A quantum dot of 19 unit cubes in three layers

Layer 1:
A B ·
C D ·
E F ·

Layer 2:
G H ·
I J K
L M N

Layer 3:
· · ·
O P ·
Q R S

Layers are stacked along z, with x to the right and y up the page. Bound the lowest eigenvalue λ of the continuum −∇² in the union of A to S, with ψ = 0 on its surface. How much does λ rise when one cube is removed?

Bounds, including those on each rise, are rounded outwards (lower ones down, upper ones up). Gaps and rises come from the printed bounds.

Enlarging the dot lowers λ, so the enclosing 3×3×3 box gives λ ≥ π²(1/9 + 1/9 + 1/9) ≥ 3.289. The ball of the same volume 19, with a radius just under 1.6554, lies lower too (Faber–Krahn), so λ ≥ π²/1.6554² ≥ 3.601. Along a wall-to-wall chord of length ℓ, the kinetic energy is at least π²/ℓ² per unit probability. Summed over the axis-parallel chords through a point, 1/ℓ² is 1/9 + 1/9 + 1/9 = 1/3 in I, J, L and M; 1/9 + 1/9 + 1/4 = 17/36 in C, D, E, F, Q and R; 1/9 + 1/4 + 1/4 = 11/18 in A, B, G, H, N, O and P; 1/9 + 1/4 + 1 = 49/36 in K and S. So λ ≥ π²/3 ≥ 3.289.

A plane section, which costs at least its own lowest level (certified separately), can replace two of the chords. Each cube then pays for its section and for the chord normal to it.

normal | sections and their lower bounds | a cheapest cube | λ ≥
x | ACEGILOQ, BDFHJMPR 2.72; KNS 9.58 | I: 2.72 + π²/9 | 3.81
y | EFLMNQRS 2.72; CDIJKOP 3.26; ABGH 4.93 | E: 2.72 + π²/9 | 3.81
z | GHIJKLMN 2.72; ABCDEF 3.56; OPQRS 4.69 | I: 2.72 + π²/9 | 3.81

The inscribed 2×3×2 box ABCDEFGHIJLM gives λ ≤ 11π²/18 ≤ 6.032. A better trial state mixes the normalized ground states of four boxes, each extended by zero: u₁ on ABCDEFGHIJLM (2×3×2, level 6.032), u₂ on CDEFIJLMOPQR (2×2×3, level 6.032), u₃ on IJKLMN (3×2×1, level 13.44) and u₄ on LMNQRS (3×1×2, level 13.44). Where they overlap, (∫uᵢuⱼ, ∫∇uᵢ·∇uⱼ) is (0.656, 3.06) for u₁u₂; (0.394, 1.84) for u₁u₃ and u₂u₄; (0.0923, −0.0253) for u₁u₄; (0.580, 2.71) for u₂u₃; (0.360, 2.18) for u₃u₄. These are rounded to the safe side, and ψ = 10u₁ + 10u₂ + u₃ + u₄ has ∫ψ² ≥ 363.126 and ∫|∇ψ|² ≤ 1976.934, so λ ≤ 5.445.

Hersch's method gives each shared face its own number p, and adds p∫ψ² over that face to the energy on one side and −p∫ψ² on the other, which changes nothing in total. Each cube then separates into intervals with these Robin coefficients at their ends (∞ at walls), and λ is at least the lowest cube's level. The table gives each interval's two coefficients and its ground state, with rounded constants and coordinates measured within the cube, and adds up the exact levels, each rounded down.

cube | x ends: ground state | y | z | level ≥
A | (∞, −0.1): sin(1.50x) | (−0.7, ∞): sin(0.921(1−y)) | (∞, −0.4): sin(1.26z) | 2.26 + 0.84 + 1.59 = 4.69
B | (0.1, ∞): sin(1.63(1−x)) | (−0.8, ∞): sin(0.759(1−y)) | (∞, −0.5): sin(1.17z) | 2.66 + 0.57 + 1.35 = 4.58
C | (∞, −0.1): sin(1.50x) | (0.4, 0.7): cos(0.995y − 0.38) | (∞, −0.5): sin(1.17z) | 2.26 + 0.99 + 1.35 = 4.60
D | (0.1, ∞): sin(1.63(1−x)) | (0.5, 0.8): cos(1.08y − 0.44) | (∞, −0.7): sin(0.921z) | 2.66 + 1.15 + 0.84 = 4.65
E | (∞, −0.3): sin(1.35x) | (∞, −0.4): sin(1.26y) | (∞, −0.5): sin(1.17z) | 1.82 + 1.59 + 1.35 = 4.76
F | (0.3, ∞): sin(1.74(1−x)) | (∞, −0.5): sin(1.17y) | (∞, −0.9): sin(0.542z) | 3.03 + 1.35 + 0.29 = 4.67
G | (∞, −0.2): sin(1.43x) | (−1.2, ∞): sinh(0.790(1−y)) | (0.4, ∞): sin(1.79(1−z)) | 2.05 − 0.63 + 3.20 = 4.62
H | (0.2, ∞): sin(1.69(1−x)) | (−1.4, ∞): sinh(1.14(1−y)) | (0.5, ∞): sin(1.84(1−z)) | 2.85 − 1.31 + 3.37 = 4.91
I | (∞, −0.2): sin(1.43x) | (0.4, 1.2): cos(1.14y − 0.34) | (0.5, 1): cos(1.14z − 0.41) | 2.05 + 1.31 + 1.29 = 4.65
J | (0.2, 2.7): sin(1.28(1−x) + 0.44) | (0.3, 1.4): cos(1.14y − 0.26) | (0.7, 1.3): cos(1.29z − 0.50) | 1.64 + 1.30 + 1.65 = 4.59
K | (−2.7, ∞): sinh(2.67(1−x)) | (−0.1, ∞): sin(1.50(1−y)) | (∞, ∞): sin(πz) | −7.16 + 2.26 + 9.86 = 4.96
L | (∞, −0.2): sin(1.43x) | (∞, −0.4): sin(1.26y) | (0.5, 0.6): cos(1.00z − 0.46) | 2.05 + 1.59 + 1.00 = 4.64
M | (0.2, 1.8): sin(1.17(1−x) + 0.57) | (∞, −0.3): sin(1.35y) | (0.9, 0.7): cos(1.18z − 0.65) | 1.35 + 1.82 + 1.40 = 4.57
N | (−1.8, ∞): sinh(1.68(1−x)) | (∞, 0.1): sin(1.63y) | (∞, 1.6): sin(2.20z) | −2.82 + 2.66 + 4.83 = 4.67
O | (∞, −0.4): sin(1.26x) | (0.4, ∞): sin(1.79(1−y)) | (−1, ∞): (1−z) | 1.59 + 3.20 = 4.79
P | (0.4, ∞): sin(1.79(1−x)) | (0, ∞): cos(πy/2) | (−1.3, ∞): sinh(0.978(1−z)) | 3.20 + 2.46 − 0.96 = 4.70
Q | (∞, −0.2): sin(1.43x) | (∞, −0.4): sin(1.26y) | (−0.6, ∞): sin(1.05(1−z)) | 2.05 + 1.59 + 1.10 = 4.74
R | (0.2, 1.9): sin(1.18(1−x) + 0.56) | (∞, 0): sin(πy/2) | (−0.7, ∞): sin(0.921(1−z)) | 1.39 + 2.46 + 0.84 = 4.69
S | (−1.9, ∞): sinh(1.80(1−x)) | (∞, ∞): sin(πy) | (−1.6, ∞): sinh(1.43(1−z)) | −3.24 + 9.86 − 2.04 = 4.58

Hence λ ≥ 4.57, set by M, which beats the planes' 3.81. Subdividing tightens this. Each row below uses the optimal p on its grid for the lower bound, and Rayleigh–Ritz with piecewise triquadratic functions for the upper one. Graded parts grow as 1:3:5 from both ends.

parts per side | numbers p | functions | lower | upper | gap/upper | time
1 | 33 | 73 | 4.66 | 4.99 | 6.6% | 8 ms
2 equal | 360 | 867 | 4.75 | 4.94 | 3.8% | 40 ms
4 equal | 3264 | 8263 | 4.831 | 4.915 | 1.7% | 0.7 s
4 graded | 3264 | 8263 | 4.851 | 4.910 | 1.2% | 0.7 s
6 graded | 11448 | 29483 | 4.876 | 4.906 | 0.61% | 12 s

Removing a cube can only raise λ. The same method encloses the new level, here for seven of the cubes, favouring the well-occupied ones, beside the (uncertified) probability that each held before. Rises are measured from [4.876, 4.906].

removed | probability | lower | upper | rise
C | 7.1% | 5.94 | 6.09 | 21% to 25%
E | 2.9% | 5.44 | 5.58 | 10% to 15%
F | 3.3% | 5.55 | 5.69 | 13% to 17%
I | 16% | 7.73 | 8.03 | 57% to 65%
J | 21% | 8.92 | 9.18 | 81% to 89%
L | 8.0% | 6.21 | 6.37 | 26% to 31%
M | 12% | 6.45 | 6.56 | 31% to 35%